Sobolev-type inequalities for a quadratic-plus-quartic potential in three dimensions

(a) A particle in three dimensions has H = −∇² + V with V = 9r⁴ + 2r² (ħ²/2m = 1). E₀ is its lowest energy with angular momentum ℓ = 3. Bound E₀ from below by integrals over the classically allowed region.
(b) As in (a), with V = 9r⁴ + 9r².

Bounds are rounded outwards (lower ones down, upper ones up), and integrals are rounded up. Gaps and percentages come from the rounded numbers as printed.

(a) Writing ψ = r³Yf(r), with Y a spherical harmonic, makes f a radial function in 9 dimensions, with ∇²f = f″ + 8f′/r and weight r⁸.

On the line, a well −v binds with energy at most κ², where κ^(2p − 1) = Cₚ∫vᵖ, C₁ = 1/2, C₂ = 3/16 and C₃ = 5/36 (Keller's sharp form of Sobolev's inequality). In the variable ln r, H ≥ μ says that the well r²(μ − V) binds with κ ≤ 7/2. V increases, so for μ = V(R) it is enough that Cₚ∫r^(2p − 1)(μ − V)ᵖ dr over (0, R) is at most (7/2)^(2p − 1).

With r = Rs, μ − V = a(1 − s⁴) + b(1 − s²), where a = 9R⁴ and b = 2R². Let Iₚ = ∫r^(2p − 1)(μ − V)ᵖ over (0, R).

I₁ = R²(a/3 + b/4) = 3R⁶ + R⁴/2. At R = 1.1, with each term rounded up, that is at most 5.315 + 0.733 = 6.048, within the allowed 7, so E₀ ≥ 9·1.1⁴ + 2·1.1² > 15.596.

I₂ = R⁴(a²/12 + 7ab/60 + b²/24) = 27R¹²/4 + 21R¹⁰/10 + R⁸/6. At R = 1.32, with each term rounded up, that is at most 188.9 + 33.8 + 1.6 = 224.3, within the allowed 686/3, so E₀ ≥ 9·1.32⁴ + 2·1.32² > 30.808.

I₃ = R⁶(8a³/315 + 29a²b/560 + ab²/28 + b³/120) = 648R¹⁸/35 + 2349R¹⁶/280 + 9R¹⁴/7 + R¹²/15. At R = 1.325, with each term rounded up, that is at most 2934 + 758 + 67 + 2 = 3761, within the allowed 151263/40, so E₀ ≥ 9·1.325⁴ + 2·1.325² > 31.251.

Upper bound. The mean energy of any trial state is at least E₀. The state f = e^(−ar²/2) has ⟨rⁿ⁺²⟩/⟨rⁿ⟩ = (n + 9)/(2a), and kinetic energy 9a/2. So ⟨H⟩ = 9a/2 + 891/(4a²) + 9/a, which has a minimum near a = 4.77, and a = 5 gives E₀ ≤ 45/2 + 891/100 + 9/5 = 3321/100 = 33.21.

A more flexible state does better. Take f = (1 + 2r²)φ with φ = e^(−3r²), so that f′/φ = −12r³ − 2r. Averaging over the normalized φ², ⟨rⁿ⁺²⟩/⟨rⁿ⟩ = (n + 9)/12, so ⟨r²⟩ = 3/4, ⟨r⁴⟩ = 11/16, ⟨r⁶⟩ = 143/192 and ⟨r⁸⟩ = 715/768. Then
  norm = ⟨4r⁴ + 4r² + 1⟩ = 11/4 + 3 + 1 = 27/4
  kinetic = ⟨144r⁶ + 48r⁴ + 4r²⟩ = 429/4 + 33 + 3 = 573/4
  potential = ⟨36r⁸ + 44r⁶ + 17r⁴ + 2r²⟩ = 2145/64 + 1573/48 + 187/16 + 3/2 = 15259/192
and E₀ ≤ (573/4 + 15259/192)/(27/4) = 42763/1296 < 32.997.

So 31.251 ≤ E₀ ≤ 32.997, a gap of 5.3% of the height above the bottom of the well. Numerically (uncertified) E₀ ≈ 32.9814. On the same scale the lower bounds 15.596, 30.808 and 31.251 miss it by 53%, 6.6% and 5.2%, and the upper bounds 33.210 and 32.997 by 0.69% and 0.047%.

(b) With r = Rs, μ − V = a(1 − s⁴) + b(1 − s²), where a = 9R⁴ and b = 9R².

I₁ = R²(a/3 + b/4) = 3R⁶ + 9R⁴/4. At R = 1.05, with each term rounded up, that is at most 4.021 + 2.735 = 6.756, within the allowed 7, so E₀ ≥ 9·1.05⁴ + 9·1.05² > 20.862.

I₂ = R⁴(a²/12 + 7ab/60 + b²/24) = 27R¹²/4 + 189R¹⁰/20 + 27R⁸/8. At R = 1.26, with each term rounded up, that is at most 108.1 + 95.4 + 21.5 = 225, within the allowed 686/3, so E₀ ≥ 9·1.26⁴ + 9·1.26² > 36.972.

I₃ = R⁶(8a³/315 + 29a²b/560 + ab²/28 + b³/120) = 648R¹⁸/35 + 21141R¹⁶/560 + 729R¹⁴/28 + 243R¹²/40. At R = 1.265, with each term rounded up, that is at most 1274 + 1624 + 700 + 103 = 3701, within the allowed 151263/40, so E₀ ≥ 9·1.265⁴ + 9·1.265² > 37.448.

Upper bound. The state f = e^(−ar²/2) has ⟨rⁿ⁺²⟩/⟨rⁿ⟩ = (n + 9)/(2a), and kinetic energy 9a/2. So ⟨H⟩ = 9a/2 + 891/(4a²) + 81/(2a), which has a minimum near a = 5.27, and a = 16/3 gives E₀ ≤ 24 + 8019/1024 + 243/32 = 40371/1024 < 39.425.

A more flexible state does better. Take f = (1 + 5r²/3)φ with φ = e^(−13r²/4), so that f′/φ = −65r³/6 − 19r/6. Averaging over the normalized φ², ⟨rⁿ⁺²⟩/⟨rⁿ⟩ = (n + 9)/13, so ⟨r²⟩ = 9/13, ⟨r⁴⟩ = 99/169, ⟨r⁶⟩ = 99/169 and ⟨r⁸⟩ = 1485/2197. Then
  norm = ⟨25r⁴/9 + 10r²/3 + 1⟩ = 275/169 + 30/13 + 1 = 834/169
  kinetic = ⟨4225r⁶/36 + 1235r⁴/18 + 361r²/36⟩ = 275/4 + 1045/26 + 361/52 = 3013/26
  potential = ⟨25r⁸ + 55r⁶ + 39r⁴ + 9r²⟩ = 37125/2197 + 5445/169 + 297/13 + 81/13 = 171792/2197
and E₀ ≤ (3013/26 + 171792/2197)/(834/169) < 39.328.

So 37.448 ≤ E₀ ≤ 39.328, a gap of 4.8% of the height above the bottom of the well. Numerically (uncertified) E₀ ≈ 39.3184. On the same scale the lower bounds 20.862, 36.972 and 37.448 miss it by 47%, 6.0% and 4.8%, and the upper bounds 39.425 and 39.328 by 0.27% and 0.024%.